Closed-walk bounds for the Kitaev model on a bond-depleted hyperkagome lattice, K = (3, 3, 2)

Spins 1/2, with their three Pauli matrices Γ, sit on an infinite hyperkagome lattice with 1/4 of its bonds removed. Its 3D cell has six sites (A1 to A3, B1 to B3), and B2(0,0,1) is B2 shifted by (0,0,1) cells. Each cell's nine bonds form three symmetry classes:
class 1, K₁ = 3: A1–B2, A2–B1, A3–B3 (making dimers)
class 2, K₂ = 3: B1–B2(0,0,1), B1–B3(−1,0,0), B2–B3(0,1,0) (making chains)
class 3, K₃ = 2: A1–A2, A1–A3, A2–A3 (making triangles)
A site uses a different Γ for each of its bonds in H = Σ K ΓᵢΓⱼ. Bound the ground-state energy per site, e, without assuming a flux sector.

Bounds are rounded outwards (lower ones down, upper ones up). Gaps come from the printed bounds.

Kitaev's mapping turns H into free Majorana fermions with conserved bond signs uᵢⱼ = −uⱼᵢ = ±1. For the best signs, e = −⟨|ε|⟩/2, averaged over the eigenvalues ε of Mᵢⱼ = iKuᵢⱼ. Row sums show |ε| ≤ 9. The moments μₙ = ⟨εⁿ⟩ count closed walks, and odd loops cancel against their reverses. Let w₁, w₂, w₃, w₄, w₅, w₆ be the mean product of iu around these loops, from −1 (π flux) to 1:
w₁: A1–A2–B1–B2(0,0,1)–B3(0,1,1)–B1(1,1,1)–A2(1,1,1)–A1(1,1,1)–B2(1,1,1)–B1(1,1,0)–B3(0,1,0)–B2, three dodecagons a cell
w₂: A1–A2–B1–B2(0,0,1)–A1(0,0,1)–A3(0,0,1)–B3(0,0,1)–B1(1,0,1)–A2(1,0,1)–A1(1,0,1)–B2(1,0,1)–B1(1,0,0)–B3–A3, three 14-site loops a cell
w₃: A1–A2–B1–B2(0,0,1)–B3(0,1,1)–B1(1,1,1)–A2(1,1,1)–A1(1,1,1)–A3(1,1,1)–B3(1,1,1)–B2(1,0,1)–B1(1,0,0)–B3–A3, three 14-site loops a cell
w₄: A1–A2–A3–B3–B1(1,0,0)–A2(1,0,0)–A1(1,0,0)–B2(1,0,0)–B1(1,0,−1)–B3(0,0,−1)–A3(0,0,−1)–A2(0,0,−1)–B1(0,0,−1)–B2, three 14-site loops a cell
w₅: A1–A3–B3–B1(1,0,0)–A2(1,0,0)–A3(1,0,0)–A1(1,0,0)–B2(1,0,0)–B1(1,0,−1)–B3(0,0,−1)–A3(0,0,−1)–A2(0,0,−1)–B1(0,0,−1)–B2, three 14-site loops a cell
w₆: A1–A3–A2–B1–B2(0,0,1)–B3(0,1,1)–A3(0,1,1)–A2(0,1,1)–A1(0,1,1)–B2(0,1,1)–B1(0,1,0)–A2(0,1,0)–A1(0,1,0)–A3(0,1,0)–B3(0,1,0)–B2, three 16-site loops a cell
With ΣK² = 17 at A1 and 27 at B1,
  μ₂ = 22
  μ₄ = 840
  μ₆ = 37674
  μ₈ = 1821312
  μ₁₀ = 91846062
  μ₁₂ = 4757125464 + 2834352w₁
  μ₁₄ = 250978885074 + 615054384w₁ + 13226976w₂ + 13226976w₃ + 13226976w₄ + 13226976w₅
  μ₁₆ = 13422187410048 + 81187178688w₁ + 2993075712w₂ + 3083774976w₃ + 2993075712w₄ + 2993075712w₅ + 60466176w₆

Cauchy–Schwarz gives e ≥ −√μ₂/2 ≥ −2.3453. An even polynomial that touches t = |ε| from above at 3 and 7 uses more:
  53361 + 9223t² − 137t⁴ + t⁶ − 42000t = (t − 3)²(t − 7)²(121 + 20t + t²) ≥ 0.
Averaging gives 42000⟨|ε|⟩ ≤ 178861 for any flux. So e ≥ −178861/84000 > −2.1293.

For a trial sector, take u = 1 along each bond as listed, but −1 on B2–B3(0,1,0), repeated in every cell. Then w₁ = 1, w₂ = 1, w₃ = 1, w₄ = 1, w₅ = 1 and w₆ = −1, and this sector has μ₄ = 840 and μ₆ = 37674. Hölder's inequality gives e ≤ −√(μ₂³/μ₄)/2 ≤ −1.7801, and polynomials under |ε| of degree 8, 12, 16, 20 and 32 give −1.9495, −1.9920, −2.0207, −2.0363 and −2.0505. An uncertified band sum is −2.0572.

Any even polynomial above |ε| on [0, 9] bounds e from below once every loop is given its worst flux. A linear program picks one of each degree, and Sturm's theorem checks it. The last two columns describe the uncertified optimum, and like the gap they use the loop relations.
degree | loop types | e ≥ | with loop relations | relative gap to −2.0505 | touches at t | w₁, w₂, w₃, w₄
2 | 0 | −2.3453 | −2.3453 | 14% | 4.7 | –
4 | 0 | −2.2301 | −2.2301 | 8.8% | 4.0, 9.0 | –
6 | 0 | −2.1269 | −2.1269 | 3.7% | 2.7, 6.8 | –
8 | 0 | −2.1113 | −2.1113 | 3.0% | 2.5, 6.5, 9.0 | –
10 | 0 | −2.0847 | −2.0847 | 1.7% | 1.9, 5.1, 7.3 | –
12 | 1 | −2.0806 | −2.0806 | 1.5% | 1.8, 4.9, 7.2, 9.0 | −1
14 | 5 | −2.0730 | −2.0720 | 1.0% | 1.5, 4.1, 6.1, 7.4 | −1, 1, 1, −1
16 | 6 | −2.0715 | −2.0704 | 0.97% | 1.4, 3.9, 5.9, 7.4, 9.0 | −1, 1, 1, −1
18 | 11 | −2.0691 | −2.0665 | 0.78% | 1.3, 3.5, 5.3, 6.8, 7.5 | −0.47, 1, 1, −0.47
20 | 32 | −2.0687 | −2.0654 | 0.73% | 1.2, 3.3, 5.1, 6.6, 7.5, 9.0 | −0.30, 1, 1, −0.30
Loops of types 1 and 2 merge into one of type 4, whose sign is their product. That relation requires −w₁ + w₂ + w₄ ≤ 1. Without the relations, the optimum at degree 14 has w₁ = −1, w₂ = 1 and w₄ = 1, which makes the left side 3.

The best lower bound is the table's entry for degree 20 with loop relations, from a separate polynomial that isn't printed. So −2.0654 ≤ e ≤ −2.0505. The 0.0149 between the bounds is too wide for this energy argument to fix the sign of w₁, w₂ or w₃. Only w₁, w₂ and w₃ were tested in this way.